Inner projections for two fermions on a ring, with Rydberg-dressed repulsion

Two spin-polarized fermions on a ring have H = ½(p₁² + p₂²) + V, with V = 100/(1 + r⁶) along the chord r, for unit radius. E is the lowest level with total angular momentum 1.

Bounds are rounded outwards (lower ones down, upper ones up). Gaps come from the printed numbers.

Write the state as f(r) times the free state with momenta 0 and 1. On f, H = 1/2 + K + V, and means ⟨…⟩ have the weight r²/(4 − r²)^(1/2) on [0, 2]. Here Krᵏ = ¼k(k + 2) rᵏ − k(k + 1) rᵏ⁻², so Kr² = −6 + 2r² and Kr³ = −12r + (15/4)r³. Its levels are 0, 2, 6, 12, … ⟨Krᵏ⟩ = 0 and ⟨r⟩ = μ = (16/3)/π ≈ 1.697653 give ⟨r²⟩ = 3, ⟨r³⟩ = (16/5)μ, ⟨r⁴⟩ = 10, ⟨r⁵⟩ = (384/35)μ, ⟨r⁶⟩ = 35, ⟨r⁷⟩ = (4096/105)μ, ⟨r⁸⟩ = 126, ⟨r⁹⟩ = (32768/231)μ, ⟨r¹⁰⟩ = 462, ⟨r¹¹⟩ = (524288/1001)μ and ⟨r¹²⟩ = 1716.

Schwarz's inequality gives V ≥ |g⟩⟨g|/⟨g²/V⟩ for any g. Choosing g = (K − ε)f makes this weaker repulsion solvable: it lifts as many of K's levels above ε as the quadratic form G = ⟨fg⟩ + ⟨g²/V⟩ has negative directions. Try f = 1, with Kf = 0 and 1/V = (1 + r⁶)/100:
⟨(1 + r⁶)f²⟩ = ⟨1 + r⁶⟩ = 1 + 35 = 36.
So G = (9/25)ε² − ε, negative from 0 to 2.778. K's next level is 2, so this proves only E − 1/2 ≥ 2.

At ε = 2.653, two levels must be lifted:
f = 1 − 0.3r² + 0.0081r³
g = −0.853 − 0.0972r + 0.1959r² + 0.0088857r³
⟨fg⟩ ≈ −0.1066
⟨g²/V⟩ ≈ 0.03050;
f = 1 − 4.3r² + 3.2r³
g = 23.147 − 38.4r + 2.8079r² + 3.5104r³
⟨fg⟩ ≈ −83.9135
⟨g²/V⟩ ≈ 83.8975.
G ≈ [[−0.07610, 0.00308], [0.00308, −0.0160]] is negative definite, so E − 1/2 ≥ 2.653. Bazley's projection on 1, 2, 4, 8 and 16 of K's eigenfunctions gives 2.000, 2.571, 2.6549, 2.6560358 and 2.656041908.

Building f from the first n of 1, r², r³, …, with Rayleigh–Ritz in the same, encloses E − 1/2. Gaps are relative to V's shift of this level, about 2.66.
n | lower | upper | gap | time
2 | 2.57 | 2.99 | 16% | 10 ms
3 | 2.653 | 2.664 | 0.41% | 0.17 s
4 | 2.6541 | 2.6575 | 0.13% | 0.099 s
6 | 2.65592 | 2.65609 | 0.0064% | 30 ms
8 | 2.656032 | 2.656045 | 0.00049% | 40 ms
12 | 2.65604180 | 2.65604193 | 4.9×10⁻⁶% | 80 ms
16 | 2.6560419074 | 2.6560419090 | 6.0×10⁻⁸% | 0.13 s
So, with Bazley's lower bound, 3.156041908 ≤ E ≤ 3.1560419090.